Spin-3/2 Ising model on the trillium lattice, with J₁, J₂ and D

The infinite trillium lattice has sites (2,1,−1), (0,0,0), (−1,2,1), (1,−1,2), repeated with periods (4,0,0), (0,4,0) and (0,0,4), with metric R² = x² + y² + z². Each site has a doubled spin S = ±1 or ±3, and H = Σ J SᵢSⱼ + Σ D Sᵢ², counting each pair once, with couplings labelled by symmetry class.

class | R² | example | pairs per site
1 | 6 | (2,1,−1) to (0,0,0) | 3
2 | 14 | (0,0,0) to (3,2,1) | 6

Bound the ground-state energy per site, E₀, for (J₁, J₂, D) = (−3, 1, −1), (−6, 2, 11), (3, −1, 7) and (4, −1, 6).

With spatial averages Q = ⟨S²⟩ and C = ⟨SᵢSⱼ⟩, the energy per site is E = 3J₁C₁ + 6J₂C₂ + DQ. An inequality that holds in every state of a small cluster can be averaged over all the cluster's symmetry images. That makes it a linear constraint on these moments in any configuration, periodic or not. Below, a, b, c, … are the values on a cluster's sites, in order, and brackets give the classes of their pairs. Each step adds a constraint that the last optimum violates, and minimizes E again. The steps were picked from a wider search, with the final certificate known.

For (−3, 1, −1), E = −Q − 9C₁ + 6C₂. Term by term, E ≥ −144 at the moments (Q, C₁, C₂) = (9, 9, −9).
On the triangle a (2,1,−1), b (0,0,0), c (−1,2,1) [ab, bc in class 1; ac in 2], ⟨(a−b+c)²⟩ = 3Q − 4C₁ + 2C₂ ≥ 1, as the sum is odd, so L₁ = −1 + 3Q − 4C₁ + 2C₂ ≥ 0. It was −28 at the last optimum; now linear programming gives E ≥ −81 at (9, 2, −9).
On the equilateral triangle a (1,3,−2), b (0,0,0), c (3,2,1) [all pairs in class 2], (a+b+c)² ≥ 1 gives L₂ = −1 + 3Q + 6C₂ ≥ 0. It was −28; now E ≥ −74 at (9, 13/3, −13/3).
On the sites of L₁, −ab + ac − bc ≥ −9 in all 4³ states, so L₃ = 9 − 2C₁ + C₂ ≥ 0. It was −4; now E ≥ −56 at (9, 7/3, −13/3).
On the sites of L₂, ab + ac + bc ≥ −9 in all 4³ states, so L₄ = 3 + C₂ ≥ 0. It was −4/3; now E ≥ −54 at (9, 3, −3).
The certificate is E + 54 = (9/2)L₃ + (3/2)L₄ + (9 − Q), in which no term is negative. From above, a search of periodic cells suggests S = −3 where y + z ≡ 0, 1, 7 mod 8; otherwise S = +3 (8-site cell). Per cell SᵢSⱼ sums to 72 over 24 and −144 over 48 pairs, which matches the optimum, so E₀ = −54.
Relative to the ordering energy (a uniformly random configuration’s energy minus this one’s), −5 + 54 = 49, the gap went 184%, 55%, 41%, 4.1%, 0, and dropping one constraint reopens it to 37% (L₃) or 4.1% (L₄). For general couplings the multipliers are −3J₁/2 on L₃, (3J₁ + 12J₂)/2 on L₄ and −D on (9 − Q). Varying D alone, the proof holds for D ≤ 0.

For (−6, 2, 11), E = 11Q − 18C₁ + 12C₂. With L₁ to L₄, E ≥ −61/3 at (19/3, 3, −3).
On the tetrahedron a (2,1,−1), b (0,0,0), c (−1,2,1), d (1,−1,2) [ab, bc, bd in 1; ac, ad, cd in 2], ⟨(a−2b+c+d)²⟩ = 7Q − 12C₁ + 6C₂ ≥ 1, so L₅ = −1 + 7Q − 12C₁ + 6C₂ ≥ 0. It was −32/3; now E ≥ −13/3 at (19/3, 19/9, −3).
On the sites of L₅, ⟨(a−b+c+d)²⟩ = 4Q − 6C₁ + 6C₂, so L₆ = 2Q − 3C₁ + 3C₂ ≥ 0. It was −8/3; now E ≥ 1 at (1, 1/3, −1/3).
The certificate is E − 1 = L₅ + 2L₆. Take S = −1 where y + z ≡ 0, 3, 5 mod 8; otherwise S = +1 (8-site cell). Per cell SᵢSⱼ sums to 8 over 24 and −16 over 48 pairs, which matches the optimum, so E₀ = 1.
Relative to the ordering energy, 55 − 1 = 54, the gap went 40%, 9.9%, 0, and dropping one constraint reopens it to 20% (L₅) or 9.9% (L₆). The simpler choice of S = −1 where x ≡ 1 mod 2; otherwise S = +1 (4-site cell) has moments (1, −1/3, −1/3), so the certificate's nonzero terms are L₅ = 8 and L₆ = 2, and it lies 8 + 2·2 = 12 above the lower bound.

For (3, −1, 7), E = 7Q + 9C₁ − 6C₂. With L₁ to L₆, E ≥ −128 at (1, −9, 9).
On (2,1,−1), (0,0,0) [in class 1], ⟨(a+b)²⟩ = 2Q + 2C₁, so L₇ = Q + C₁ ≥ 0. It was −8; now E ≥ −72 at (9, −9, 9).
On (0,0,0), (3,2,1), (1,3,2) [bc in 1; ab, ac in 2], (b+c−a)² ≥ 1 gives L₈ = −1 + 3Q + 2C₁ − 4C₂ ≥ 0. It was −28; now E ≥ −30 at (9, −9, 2).
On (−2,1,−1), (0,0,0), (−1,2,1) [all pairs in class 1], (a+b+c)² ≥ 1 gives L₉ = −1 + 3Q + 6C₁ ≥ 0. It was −28; now E ≥ −2 at (9, −13/3, 13/3).
On the sites of L₈, −ab − ac + bc ≥ −9 in all 4³ states, so L₁₀ = 9 + C₁ − 2C₂ ≥ 0. It was −4; now E ≥ −2/3 at (19/3, −3, 3).
On the tetrahedron a (0,0,0), b (3,2,1), c (1,3,2), d (2,1,3) [bc, bd, cd in 1; ab, ac, ad in 2], ⟨(b+c+d−a)²⟩ = 4Q + 6C₁ − 6C₂, so L₁₁ = 2Q + 3C₁ − 3C₂ ≥ 0. It was −16/3; now E ≥ 2 at (1, −1/3, 1/3).
The certificate is E − 2 = (1/2)L₉ + 2L₁₁ + (3/2)(−1 + Q). Take S = −1 where 2x + y + z ≡ 0, 5, 7 mod 8; otherwise S = +1 (8-site cell). Per cell SᵢSⱼ sums to −8 over 24 and 16 over 48 pairs, which matches the optimum, so E₀ = 2.
Relative to the ordering energy, 35 − 2 = 33, the gap went 394%, 224%, 97%, 12%, 8.1%, 0, and dropping one constraint reopens it to 6.1% (L₉) or 8.1% (L₁₁). As C₂ = 1/3 + (1/6)L₉ − (1/3)L₁₁ + (1/6)(−1 + Q), any configuration within ε of E₀ has 1/3 − (1/6)ε ≤ C₂ ≤ 1/3 + (1/3)ε.

For (4, −1, 6), E = 6Q + 12C₁ − 6C₂. With L₁ to L₁₁, E ≥ −8 at (9, −13/3, 5/3).
On the sites of L₉, ab + ac + bc ≥ −9 in all 4³ states, so L₁₂ = 3 + C₁ ≥ 0. It was −4/3; now E ≥ −16/3 at (19/3, −3, 11/9).
On the tetrahedron a (0,0,0), b (3,2,1), c (1,3,2), d (2,1,3), add these lines, whose means follow the arrows:
  3(b² + c² + d²) + a² → 10Q
  6(bc + bd + cd) → 18C₁
  −4(ab + ac + ad) → −12C₂
Over 4⁴ states the least sum is 0, so L₁₃ = 5Q + 9C₁ − 6C₂ ≥ 0. It was −8/3; now E ≥ −8/3 at (19/3, −3, 7/9).
The certificate is E + 8/3 = (1/3)L₉ + L₁₂ + L₁₃. Take S = +1 at (−4,−4,−4), (4,4,−4), (−3,−1,−2), (5,−1,−2), (5,3,−2), (2,1,−1), (0,−4,0), (0,0,0), (0,4,0), (4,4,0), (−1,−2,1), (3,2,1), (1,−1,2), (5,−1,2), (5,7,2), (2,−3,3), (0,−4,4), (0,0,4), (4,0,4), (3,−2,5), (3,6,5), (−3,3,6), (1,7,6), (5,7,6); S = −3 at (4,−4,−4), (0,4,−4), (3,2,−3), (1,−1,−2), (−3,3,−2), (1,7,−2), (−2,−3,−1), (2,5,−1), (4,−4,0), (−4,0,0), (−1,2,1), (7,6,1), (−3,3,2), (5,3,2), (−2,−3,3), (2,1,3), (2,5,3), (−4,0,4), (−1,2,5), (−1,6,5), (7,6,5), (1,−1,6), (5,−1,6), (5,3,6), (−2,−3,7), (2,5,7); S = +3 at (0,0,−4), (4,0,−4), (−1,−2,−3), (7,2,−3), (−1,6,−3), (3,6,−3), (1,3,−2), (5,7,−2), (2,−3,−1), (−2,1,−1), (−4,−4,0), (−4,4,0), (7,2,1), (3,6,1), (−3,−1,2), (1,3,2), (−2,1,3), (−2,5,3), (6,5,3), (−4,−4,4), (4,4,4), (−1,−2,5), (7,2,5), (−3,−1,6), (1,3,6), (−3,7,6), (2,−3,7), (6,−3,7), (6,5,7); otherwise S = −1, with periods (12,0,0), (0,12,0), (0,0,12) (108-site cell). Per cell SᵢSⱼ sums to −696 over 324 and 616 over 648 pairs, and the moments are (137/27, −58/27, 77/81), so −8/3 ≤ E₀ ≤ −28/27. The gap, (1/3)·(4/3) + 23/27 + 1/3 = 44/27, comes from L₉ = 4/3, L₁₂ = 23/27 and L₁₃ = 1/3. The search did not close it.
Relative to the ordering energy, 30 + 28/27 = 838/27, the gap went 22%, 14%, 5.3%, and dropping one constraint widens it to 14% (L₉), 9.5% (L₁₂) or 14% (L₁₃). The simpler choice of S = −3 at (0,0,−4), (3,2,−3), (0,0,0), (3,2,1), (3,6,1), (−6,1,3), (−2,1,3), (−2,1,7); S = +3 at (2,1,−1), (0,8,0), (−1,−2,1), (−1,2,1), (2,1,3), (2,5,3), (−4,0,4), (−1,2,5); S = −1 at (1,7,−2), (2,5,−1), (0,4,0), (1,−1,2), (1,3,2), (0,0,4), (3,2,5), (1,−1,6); otherwise S = +1, with periods (4,−4,0), (0,4,8), (8,8,0) (32-site cell) has moments (5, −7/3, 11/24), so the certificate's nonzero terms are L₁₂ = 2/3 and L₁₃ = 5/4, and it lies 2/3 + 5/4 = 23/12 above the lower bound.

The searches whose results were kept took 3 s.